Quantum bond vibrations in a C₈H₈²⁻ skeleton with one four-membered ring

In a Su–Schrieffer–Heeger model without Coulomb terms, 10 π electrons in all, each of spin ½, move on 8 carbon atoms, bonded along 1–2–3–4–5–6–7–4, 3–8. The one-electron matrix h has −t on each of the 8 bonds, and each t is the coordinate of its own untruncated oscillator, with the potential (t − 1)²/κ and the quantum ω. In units of an unstrained bond's hopping, κ = 0.8 and ω = 0.1. Enclose the ground energy E, counted from the free oscillators' zero-point energy.

Bounds are rounded outwards (lower ones down, upper ones up), and both terms of a bond's energy are rounded so as to lower it. The tables' gaps come from the printed numbers.

At t = 1, det(x + h) = x²(x⁶ − 8x⁴ + 16x² − 6). The occupied Hückel levels are −2.255, −1.558, −0.697, 0, 0, which before rounding give −9.021. A Lewis structure that doubles 1–2, 3–8, 4–7, at t = 1.8, gives E ≤ −3·2.8 = −8.4.

At any geometry the electrons' energy is at least −tr|X| + 2μ, with X = h − μ, and tr|X| ≤ tr(A + XA⁻¹X)/2 for every matrix A > 0. That is quadratic in the t's, so H lies above a set of softened harmonic oscillators. For μ = 0 and a diagonal A, each atom adds −A/2. A bond gains −ct², with c the mean of 1/A on its two atoms, and its ground energy is −c/(1 − κc) + (ω/2)(√(1 − κc) − 1).
A = 2.2, as in McClelland's bound, gives E ≥ −8·1.1 − 8(0.7143 + 0.0102) = −14.596. Better, take A = 1.7 on the two atoms with one bond, 2.2 on the four atoms with two bonds and 2.6 on the two atoms with three bonds:
one bond of type 1–2: c = 195/374, 1 − κc = 109/187, energy −0.8945 − 0.0119
one bond of type 1–3: c = 215/442, 1 − κc = 135/221, energy −0.7963 − 0.011
two bonds of type 2–2: c = 5/11, 1 − κc = 7/11, energy −0.7143 − 0.0102
three bonds of type 2–3: c = 60/143, 1 − κc = 95/143, energy −0.6316 − 0.0093
one bond of type 3–3: c = 5/13, 1 − κc = 9/13, energy −0.5556 − 0.0084
So E ≥ −(2·1.7 + 4·2.2 + 2·2.6)/2 − 1·0.9064 − 1·0.8073 − 2·0.7245 − 3·0.6409 − 1·0.564 = −14.3494.

From above, relaxing the bonds to t = 1 + κp, with p the bond order, moves the levels to −3.16, −2.32, −1.29, 0, 0, at an elastic cost of 2.267. From the unrounded levels, that determinant gives E ≤ −11.260, and mixing in states with one phonon and one electron–hole pair gives E ≤ −11.289 (10 ms). The unrounded levels' HOMO–LUMO gap goes from 0.697 to 1.286. The tables give upper minus lower bound relative to the upper bound's gain over Hückel, here 2.268. The choice A = |X|, with μ at the Fermi level, makes the inequality exact at one geometry. At the relaxed one its diagonal is 1.67, 2.06, 2.36, 2.05, 1.69, 1.82, 1.69, 1.47. The first two rows are worked above, and the last bound is a separate certificate with a full matrix A.
A | E ≥ | gap
a number | −14.596 | 146%
by number of bonds | −14.3494 | 135%
|X| with every t ≈ 1.45 | no bound: the oscillators are unstable | undefined
|X| at the relaxed geometry | no bound: the oscillators are unstable | undefined
optimized (30 ms) | −11.424 | 6.0%

The optimized A leaves frequencies of 0.32, 0.45, 0.57, 0.61, 0.62, 0.68, 0.79, 0.83 times ω. Against the determinant it loses 0.164, 3.8% of that in the potential's minimum and 96.2% in zero-point energy, while the phonon admixture gains 0.029. Uncertified:
bonds | Hückel p | relaxed t | mean t in the lower bound
1–2 | 0.91 | 1.76 | 1.73
2–3 | 0.40 | 1.25 | 1.27
3–4 | 0.51 | 1.39 | 1.38
3–8 | 0.73 | 1.63 | 1.61
4–5, 4–7 | 0.43 | 1.34 | 1.34
5–6, 6–7 | 0.55 | 1.45 | 1.44

one change | range of relaxed t | E ≥, relaxed A | E ≥, optimized A | E ≤ | gap
ω = 0.03 | as above | unstable | −11.311 | −11.269 | 1.9%
ω = 0.3 | as above | unstable | −11.722 | −11.340 | 16%
ω = 0.5 | as above | unstable | −11.994 | −11.384 | 26%
ω = 1 | as above | unstable | −12.610 | −11.470 | 47%
κ = 0.1 | 1.04 to 1.09 | −9.325 | −9.324 | −9.302 | 7.8%
κ = 0.2 | 1.08 to 1.19 | −9.627 | −9.624 | −9.584 | 7.1%
κ = 0.3 | 1.11 to 1.28 | −9.929 | −9.925 | −9.867 | 6.9%
κ = 1.2 | 1.34 to 2.15 | unstable | −12.639 | −12.436 | 5.9%
κ = 1.5 | 1.39 to 2.45 | unstable | −13.578 | −13.301 | 6.5%